Intermediate Hamiltonians for a harmonic trap with a Gaussian plug

In the continuum in three dimensions, H = −½∇² + V(r) (ħ = 1, unit mass), with V(r) = r²/2 + e^(−2r²). Bound the lowest level E with ℓ = 0 and with ℓ = 1, by splitting off a solvable harmonic Hamiltonian H₀ and projecting the rest on N functions. Errors, in brackets, are relative to the kinetic energy.

Bounds are rounded outwards (lower ones down, upper ones up). Errors come from the printed numbers.

Write H = H₀ + W with W > 0. By Cauchy–Schwarz, W ≥ Σ|i⟩(B⁻¹)ᵢⱼ⟨j| for any N functions, where Bᵢⱼ = ⟨i|1/W|j⟩. Bazley takes H₀'s lowest eigenstates, so the levels are bounded below by those of an N×N matrix, but capped at the first level of H₀ that is left out. Ritz's upper bound uses ⟨i|W|j⟩ in place of B⁻¹. Integrals and eigenvalues are enclosed in interval arithmetic, and errors are measured from the middle of a validated node count's interval. The tables give that matrix's lowest eigenvalue, the cap, and the resulting bounds.

For ℓ = 0, 1.6756377 < E < 1.6756378, with a kinetic energy near 0.671, and the next level is between 3.648468 and 3.648469, with a kinetic energy near 1.70. The base potential 0.5r² − 0.25 leaves W = 0.25 + e^(−2r²). H₀'s levels begin 5/4, 3.25 and 5.25, and its first two reduced radial functions are r e^(−r²/2) and (1 − 2r²/3)r e^(−r²/2). In the first, ⟨1/W⟩ ≈ 2.74910, whose inverse 0.363755 replaces ⟨W⟩ = 1/4 + √3/9 ≈ 0.442450. For N = 2, with normalized functions, B ≈ [[2.74910, −0.846932], [−0.846932, 3.23120]] and B⁻¹ ≈ [[0.395709, 0.103720], [0.103720, 0.336669]].
N | matrix's lowest | cap | lower | Ritz | lower, next level
1 | 1.6138 | 3.25 | 1.613 (9.3%) | 1.693 (2.6%) | 3.25 (23%)
2 | 1.6402 | 5.25 | 1.640 (5.3%) | 1.6800 (0.65%) | 3.592 (3.3%)
3 | 1.6574 | 7.25 | 1.657 (2.8%) | 1.6771 (0.22%) | 3.611 (2.2%)
4 | 1.66677 | 9.25 | 1.6667 (1.3%) | 1.67613 (0.073%) | 3.625 (1.4%)
6 | 1.67377 | 53/4 | 1.6737 (0.29%) | 1.675702 (0.0096%) | 3.6412 (0.43%)

Lowering the base to 0.5r² − 3.2 makes W more nearly constant, but lowers the caps. In its lowest state, ⟨1/W⟩ ≈ 0.2960105, whose inverse 3.37826 replaces ⟨W⟩ = 3.2 + √3/9 ≈ 3.39245. For N = 2, with normalized functions, B ≈ [[0.2960105, −0.01311400], [−0.01311400, 0.3001407]] and B⁻¹ ≈ [[3.38481, 0.147892], [0.147892, 3.33823]].
N | matrix's lowest | cap | lower | Ritz | lower, next level
1 | 1.67826 | 0.3 | 0.30 (205%) | 1.693 (2.6%) | 0.30 (197%)
2 | 1.67368 | 2.3 | 1.6736 (0.30%) | 1.6800 (0.65%) | 2.30 (79%)
3 | 1.67418 | 4.3 | 1.6741 (0.23%) | 1.6771 (0.22%) | 3.6460 (0.15%)
4 | 1.674840 | 6.3 | 1.67484 (0.12%) | 1.67613 (0.073%) | 3.6464 (0.12%)
6 | 1.675458 | 10.3 | 1.67545 (0.028%) | 1.675702 (0.0096%) | 3.64774 (0.043%)
The cap sets the lower bound on E at N = 1.
The lowered base gives the better lower bound on E at N = 2, 3, 4 and 6.

For ℓ = 1, 2.5604583 < E < 2.5604584, with a kinetic energy near 1.20, and the next level is between 4.575687 and 4.575688, with a kinetic energy near 2.21. With the base 0.5r² − 0.25, H₀'s levels begin 9/4, 4.25 and 6.25, and its first two reduced radial functions are r²e^(−r²/2) and (1 − 2r²/5)r²e^(−r²/2). In the first, ⟨1/W⟩ ≈ 3.44062, whose inverse 0.290645 replaces ⟨W⟩ = 1/4 + √3/27 ≈ 0.314150. For N = 2, with normalized functions, B ≈ [[3.44062, −0.523586], [−0.523586, 3.43704]] and B⁻¹ ≈ [[0.297543, 0.0453266], [0.0453266, 0.297853]].
N | matrix's lowest | cap | lower | Ritz | lower, next level
1 | 2.5406 | 4.25 | 2.540 (1.7%) | 2.5642 (0.31%) | 4.25 (15%)
2 | 2.5465 | 6.25 | 2.546 (1.2%) | 2.5619 (0.12%) | 4.548 (1.3%)
3 | 2.55165 | 8.25 | 2.5516 (0.74%) | 2.56108 (0.052%) | 4.556 (0.89%)
4 | 2.55527 | 41/4 | 2.5552 (0.44%) | 2.56073 (0.023%) | 4.562 (0.62%)
6 | 2.55891 | 57/4 | 2.5589 (0.13%) | 2.560511 (0.0044%) | 4.5704 (0.24%)

Lowering the base to 0.5r² − 3.2 makes W more nearly constant, but lowers the caps. In its lowest state, ⟨1/W⟩ ≈ 0.30671804, whose inverse 3.260323 replaces ⟨W⟩ = 3.2 + √3/27 ≈ 3.26415. For N = 2, with normalized functions, B ≈ [[0.30671804, −0.0059982115], [−0.0059982115, 0.30562229]] and B⁻¹ ≈ [[3.261575, 0.06401241], [0.06401241, 3.273269]].
N | matrix's lowest | cap | lower | Ritz | lower, next level
1 | 2.560323 | 1.3 | 1.30 (105%) | 2.5642 (0.31%) | 1.30 (148%)
2 | 2.559540 | 3.3 | 2.55954 (0.077%) | 2.5619 (0.12%) | 3.30 (58%)
3 | 2.559708 | 5.3 | 2.55970 (0.063%) | 2.56108 (0.052%) | 4.5742 (0.067%)
4 | 2.559972 | 7.3 | 2.55997 (0.041%) | 2.56073 (0.023%) | 4.5744 (0.058%)
6 | 2.560303 | 11.3 | 2.56030 (0.013%) | 2.560511 (0.0044%) | 4.57515 (0.024%)
The cap sets the lower bound on E at N = 1.
The lowered base gives the better lower bound on E at N = 2, 3, 4 and 6.